A Landau-level droplet of ten bosons at L = 28 with Coulomb repulsion: bounds from smaller clusters

Ten bosons in the plane are restricted to one Landau level, with orbitals of angular momentum 0, 1, 2, … and total angular momentum L = 28, which leaves 2,534 states. A pair of relative angular momentum m (even) has the energy V_m = (2m − 1)!!/(2m)!!, which is 1/r in the lowest level, scaled. Bound the least interaction energy E.

Bounds are rounded outwards (lower ones down, upper ones up), the certificate's constant down, and the first term of each S(x) up. Gaps come from the printed numbers.

The energy is Σ V_m n_m, where n_m ≥ 0 is the mean number of pairs with that m, so conditions on the n_m bound it from below. The m of the 45 pairs sum to 10/2 times the part of L that isn't in the centre of mass, so Σ m n_m ≤ 10·28/2 = 140, a mean m ≤ 28/9. The optimum, on the convex hull of V_m, is n₂ = 20 and n₄ = 25, with V₂ = 3/8 and V₄ = 35/128, so E ≥ 20·(3/8) + 25·(35/128) → 14.33.

The guiding-centre structure factor at wave number √x is a mean square. Averaged over directions, that says S(x) = 5 exp(x/2) + Σ n_m L_m(x) ≥ 0, with Laguerre's L_m. With the first term rounded up, that optimum has S(1) ≈ 8.25 + 20·(−0.500) + 25·(−0.625) ≈ −17.4. Imposing it at 19 points up to x = 5 gives 18.59, at n₀ ≈ 6.17, n₂ ≈ 25.34, n₆ ≈ 9.31 and n₈ ≈ 4.18 (rounded afterwards). The rounded certificate is V_m ≥ 0.705 − 0.0754 m + 0.117 L_m(1) + 0.178 L_m(1.2) for m = 0, 2, …, 28, so E ≥ 45·0.705 − 0.0754·140 − 0.117·8.25 − 0.178·9.12 ≥ 18.58. The unrounded certificate, which isn't printed, proves the stronger 18.59.

Clusters give another bound. Let e_k(M) be the least energy of k particles with angular momentum M. Any k of the ten have the same energy per pair as the whole, and a mean internal M ≤ 28(k − 1)/9, so the lower convex hull of e_k over all M ≤ 28 bounds that energy. Only M near the mean are listed, but the hull also takes in the others, bounded by diagonalization or by the hull for k − 1.
k = 3, mean M ≤ 56/9: for M = 2 to 11, e₃ ≥ 2.0625, 1.5937, 1.5937, 1.5395, 0.9897, 0.9897, 0.9259, 0.8102, 0.8102, 0.7854. The hull rests on M = 6 and 9, so E ≥ (45/3)·[(25/27)·0.9897 + (2/27)·0.8102] ≥ 14.64.
k = 4, mean M ≤ 28/3: for M = 5 to 14, e₄ ≥ 3.4999, 2.9901, 2.8753, 2.4446, 2.4446, 2.3707, 2.3125, 1.8092, 1.8092, 1.7522. The hull rests on M = 8 and 12, so E ≥ (45/6)·[(2/3)·2.4446 + (1/3)·1.8092] ≥ 16.74.
k = 5, mean M ≤ 112/9: for M = 8 to 17, e₅ ≥ 5.028, 4.8664, 4.5121, 4.5121, 4.048, 4.0299, 3.8939, 3.4908, 3.4728, 3.4164. The hull rests on M = 12 and 15, so E ≥ (45/10)·[(23/27)·4.048 + (4/27)·3.4908] ≥ 17.84.
k = 6, mean M ≤ 140/9: for M = 11 to 20, e₆ ≥ 7.596, 7.0676, 7.0676, 6.632, 6.2516, 6.1645, 6.0656, 5.7371, 5.728, 5.272. The hull rests on M = 15 and 20, so E ≥ (45/15)·[(8/9)·6.2516 + (1/9)·5.272] ≥ 18.42.
k = 7, mean M ≤ 56/3: for M = 14 to 23, e₇ ≥ 10.2357, 9.9086, 9.8087, 9.428, 8.977, 8.8629, 8.5519, 8.4462, 8.1298, 8.0105. The hull rests on M = 18 and 24, so E ≥ (45/21)·[(8/9)·8.977 + (1/9)·7.654] ≥ 18.92.

From above, the best single configuration, in the orbitals 0³ 4⁷ (exponents are occupations), has n₀, n₂, …, n₁₄ ≈ 11.37, 19.03, 5.58, 3.28, 5.74, 0, 0, 0 and, from all its unrounded n_m, E ≤ 21.90. Diagonalization gives 8.35, 20.44, 5.27, 6.20, 3.63, 0.83, 0.24, 0.05 and E ≤ 19.76.
bound | largest matrix | E ≥ | gap/19.76 | time
pairs | 1 | 14.33 | 27% | –
pairs and S(x) | 1 | 18.59 | 5.9% | 6 ms
k = 3 | 16 | 14.64 | 26% | 7 ms
k = 4 | 47 | 16.74 | 15% | 9 ms
k = 5 | 192 | 17.84 | 9.7% | 30 ms
k = 6 | 931 | 18.42 | 6.8% | 0.5 s
k = 7 | 1367 | 18.92 | 4.3% | 1 s

For L = 25 to 30, the best of these methods, rerun at each L (reaching k = 8, 8, 8, 7, 7 and 6, with clusters capped at 1,600 states), put E in [20.44, 21.09], [20.05, 20.67], [19.66, 20.12], [18.92, 19.76], [18.60, 19.71], [17.83, 19.23].